Nucleation of superconductivity at a surface in a reversing magnetic field

The linearized Ginzburg–Landau operator H = −∂²/∂x² + (−i∂/∂y − A(x))² + V(x) acts in the continuum half-plane, with ∂ψ/∂x = ½ψ at x = 0. The field B = A′ is −1 for 0 < x < 1 and 1 for x > 1, and A(0) = 0. V is 0.5 for 0 < x < 1, and otherwise 0. Enclose E, the bottom of the spectrum.

Bounds are rounded outwards (lower ones down, upper ones up), and the least values of G and the parabolas' minima are rounded down. Gaps come from the printed numbers.

Here A = −x and x − 2 in turn. For ψ = e^(iky)f(x), the potential for f is (A − k)² + V, with lowest level E(k).

From above, take f = 21 + 8x − 4x² on 0 < x < 3.5, and 0 elsewhere.
x | ∫f² | ∫f′² | ∫Af² | ∫A²f²
0 to 1 | 8423/15 | 64/3 | −8891/30 | 21191/105
1 to 3.5 | 2500/3 | 1000/3 | −4375/24 | 23125/84
The best k is ⟨A⟩ ≈ −0.3432, with energy 0.2543 + 0.3421 − 0.1178 + 0.3594 (the last from V and the boundary), so E ≤ 0.838.

At k = −0.3, for any continuous F, expanding ∫(f′ + Ff)² ≥ 0 bounds E(k) by the least of G = F′ − F² + (A + 0.3)² + V.
x | F | G | least
0 to 0.25 | −0.5 + 0.36x | 0.7 − 0.24x + 0.8704x² | 0.683
0.25 to 0.5 | −0.5 + 0.36x | 0.7 − 0.24x + 0.8704x² | 0.694
0.5 to 0.75 | −0.46 + 0.28x | 0.6584 − 0.3424x + 0.9216x² | 0.717
0.75 to 1 | −0.28 + 0.04x | 0.5516 − 0.5776x + 0.9984x² | 0.680
1 to 1.25 | −0.76 + 0.52x | 2.8324 − 2.6096x + 0.7296x² | 0.710
1.25 to 1.5 | −0.96 + 0.68x | 2.6484 − 2.0944x + 0.5376x² | 0.716
1.5 to 1.75 | −1.08 + 0.76x | 2.4836 − 1.7584x + 0.4224x² | 0.700
1.75 to 2 | −1.15 + 0.8x | 2.3675 − 1.56x + 0.36x² | 0.687
2 to 2.25 | −1.23 + 0.84x | 2.2171 − 1.3336x + 0.2944x² | 0.706
2.25 to 2.5 | −1.23 + 0.84x | 2.2171 − 1.3336x + 0.2944x² | 0.706
2.5 to 2.75 | −1.13 + 0.8x | 2.4131 − 1.592x + 0.36x² | 0.683
2.75 to 3 | −1.02 + 0.76x | 2.6096 − 1.8496x + 0.4224x² | 0.717
above 3 | −1.74 + x | 0.8624 + 0.08x | 1.102
The boundary term has the right sign, as F(0) = −0.5 ≥ −0.5, so E(−0.3) ≥ 0.680, against an uncertified estimate of 0.767.

Outside −3.5 ≤ k ≤ 2.5, |A − k| ≥ 2.5 for 0 ≤ x ≤ 1. Any zero of A − k then has 2.5 magnetic lengths of uniform field on each side. Cut out with Neumann ends, that oscillator starts above 0.98|B|, and the potential is higher everywhere else, so E(k) ≥ 0.98. In between, E(k) − k² is a minimum of functions linear in k, so it's concave and lies above its chords. Fine step potentials bound E(k) at each node:
k | E(k) ≥ | parabola below E back to the last node (rounded) | its minimum
−3.5 | 9.500 | – | –
−0.7 | 0.864 | k² + 1.1157k + 1.1550 | 0.864 at −0.7
−0.4 | 0.770 | k² + 0.7867k + 0.9247 | 0.770 at −0.4
−0.3 | 0.767 | k² + 0.6700k + 0.8780 | 0.765 at −0.34
−0.23 | 0.771 | k² + 0.5871k + 0.8531 | 0.766 at −0.294
0 | 0.815 | k² + 0.4213k + 0.8150 | 0.770 at −0.21
0.5 | 0.946 | k² − 0.2380k + 0.8150 | 0.800 at 0.12
1.2 | 0.997 | k² − 1.6271k + 1.5096 | 0.847 at 0.81
1.8 | 0.999 | k² − 2.9967k + 3.1530 | 0.907 at 1.50
2.5 | 0.999 | k² − 4.3000k + 5.4990 | 0.876 at 2.15
The weakest stretch, −0.4 to −0.3, gives E ≥ 0.765.

Finite elements at k = −0.318 give E ≤ 0.766928. Adding nodes where the bound is weakest, with each E(k) bounded to five places:
nodes | weakest k | lower | gap/max abs(B) | seconds
2 | 0.21 | −4.3 | 5.1 | 0.5
4 | 0.52 | 0.54 | 0.23 | 0.8
7 | −0.31 | 0.715 | 0.052 | 1
11 | −0.32 | 0.76678 | 1.5e-4 | 2
12 | −0.32 | 0.766858 | 7.0e-5 | 2
With 12 nodes, the parabolas stay above the unrounded upper bound outside [−0.4, −0.3], so any minimizing k lies there.

At k = −0.318, ⟨x⟩ ≈ 1.38, ⟨(A − k)²⟩ ≈ 0.249 and E″ ≈ 1.2, and the regions hold 0.3317 and 0.6683 of the state (uncertified). The band dips at least 0.233 below the bulk Landau level 1.